Do 4dπ and 4fσ cross in NeH¹⁰⁺?

An electron in ℝ³ has H = −½Δ − 10/r_A − 1/r_B in atomic units, with A and B fixed R apart. In ξ = (r_A+r_B)/R and η = (r_B−r_A)/R, the level 4dπ has axial angular momentum m = 1, one node in ξ and one node in η, and 4fσ has m = 0, no node in ξ and 3 nodes in η (the names are those of the united atom). Are their energies E(R) ever equal?

Bounds are rounded outwards (lower ones down, upper ones up). The column "apart by at least" and the percentage come from the printed bounds.

4dπ starts from charge 11's 4d as −121/32 − 0.1801R². 3pπ and 4dπ never cross, so at large R they end at −50/9 (n = 3 on A) and −25/8 (n = 4 on A), 4dπ with parabolic numbers n₁ = 1, n₂ = 1. There it is about −25/8 − 1/R.
4fσ starts from charge 11's 4f as −121/32 − 0.1200R². 1sσ, 2pσ, 3dσ and 4fσ never cross, so at large R they end at −50 (n = 1 on A), −25/2 (n = 2 on A), −50/9 (n = 3 on A) and −25/8 (n = 4 on A), 4fσ with parabolic numbers n₁ = 0, n₂ = 3. There it is about −25/8 − 1/R − 9/(5R²).
These series put 4dπ lower at small R and 4fσ lower at large R.

With E = −2p²/R², 2r_Ar_B(H−E) is the sum of X = −∂(ξ²−1)∂ + m²/(ξ²−1) + p²(ξ²−1) − 11Rξ on ξ > 1 and Y = −∂(1−η²)∂ + m²/(1−η²) + p²(1−η²) − 9Rη on |η| < 1. 4dπ pairs X's second eigenvalue α with Y's second β, and 4fσ the lowest with the fourth. As α + β grows with p and vanishes at the level, a level is above a trial energy exactly when its α + β > 0 there. On Laguerre and Legendre series, X and Y are diagonal plus a sum of squares. Dropping the squares beyond a cut gives exact floors under α and β, and zeroing the coefficients beyond it gives ceilings.
At R = 0.2 and p = 0.2752, 4dπ has α ≤ −6.0808 and β ≤ 6.0797, so α + β ≤ −0.0011; 4fσ has α ≥ −12.071 and β ≥ 12.073, so α + β ≥ 0.002. So 4dπ < −2(0.2752/0.2)² < 4fσ.
At R = 0.35 and p = 0.4821, 4dπ has α ≥ −6.228 and β ≥ 6.232, so α + β ≥ 0.004; 4fσ has α ≤ −12.230 and β ≤ 12.224, so α + β ≤ −0.006. So 4fσ < −2(0.4821/0.35)² < 4dπ.
Hence they cross between 0.2 and 0.35. At 0.35, cuts at N Laguerre and L Legendre terms give:
N | L | 4fσ | 4dπ | apart by at least | time
3 | 5 | [−3.86, −3.73] | [−4.29, −3.75] | overlap | 10 ms
4 | 5 | [−3.836, −3.794] | [−3.831, −3.791] | overlap | 10 ms
5 | 7 | [−3.79649, −3.79647] | [−3.79287, −3.79276] | 0.0036 | 10 ms

Bisecting [0.2, 0.35], with cuts that enclose each level to 1/30 of their difference before rounding:
R | 4dπ | 4fσ | lower | N, L (each the larger of the two levels')
0.3 | [−3.79152, −3.79149] | [−3.79234, −3.79232] | 4fσ | 7, 7
0.25 | [−3.78951, −3.78949] | [−3.78889, −3.78888] | 4dπ | 7, 7
0.28 | [−3.79077, −3.79075] | [−3.79088, −3.79086] | 4fσ | 8, 7
0.26 | [−3.78995, −3.78993] | [−3.78952, −3.78951] | 4dπ | 8, 7
0.27 | [−3.79036, −3.79035] | [−3.79019, −3.79018] | 4dπ | 8, 7
0.275 | [−3.790563, −3.790561] | [−3.790522, −3.790521] | 4dπ | 9, 8
0.278 | [−3.790683, −3.790681] | [−3.790730, −3.790729] | 4fσ | 9, 8
0.276 | [−3.790603, −3.790602] | [−3.790591, −3.790590] | 4dπ | 10, 8
0.277 | [−3.790643, −3.790642] | [−3.790660, −3.790659] | 4fσ | 10, 8
0.2765 | [−3.7906226, −3.7906224] | [−3.7906250, −3.7906249] | 4fσ | 12, 8
A crossing lies in [0.276, 0.2765], a range of 0.18%. The product RE falls as R grows, by the virial theorem, so the energy there is between 0.2765×(−3.7907)/0.276 ≥ −3.798 and 0.276×(−3.7906)/0.2765 ≤ −3.783, using long cuts for 4dπ's floor at 0.2765 and its ceiling at 0.276.

There, uncertified, 4dπ has kinetic energy 3.8017, ⟨ξ⟩ = 6.66 and ⟨η⟩ = −0.04 in its eigenfunctions of X and Y, and 4fσ has 3.8098, 9.17 and −0.06, so the slopes differ by 0.0081/0.276 ≈ 0.029.

Since RE falls, on a stretch [x, y] the difference 4dπ − 4fσ is at least (y × 4dπ's floor at y − x × 4fσ's ceiling at x)/y:
on [0.5943, 0.6], (0.5943×3.828 − 0.6×3.783)/0.6 ≥ 0.00863;
on [0.5889, 0.5943], (0.5889×3.827 − 0.5943×3.784)/0.5943 ≥ 0.00822;
on [0.5837, 0.5889], (0.5837×3.826 − 0.5889×3.784)/0.5889 ≥ 0.00821;
on [0.5787, 0.5837], (0.5787×3.825 − 0.5837×3.785)/0.5837 ≥ 0.00723;
on [0.5739, 0.5787], (0.5739×3.825 − 0.5787×3.785)/0.5787 ≥ 0.00827;
on [0.5693, 0.5739], (0.5693×3.824 − 0.5739×3.786)/0.5739 ≥ 0.00734;
on [0.5649, 0.5693], (0.5649×3.823 − 0.5693×3.786)/0.5693 ≥ 0.00745;
on [0.35, 0.35009], (0.35×3.7964 − 0.35009×3.7929)/0.35009 ≥ 0.00252.
With 222 more such stretches, not shown, that excludes a crossing from 0.35 to 0.6.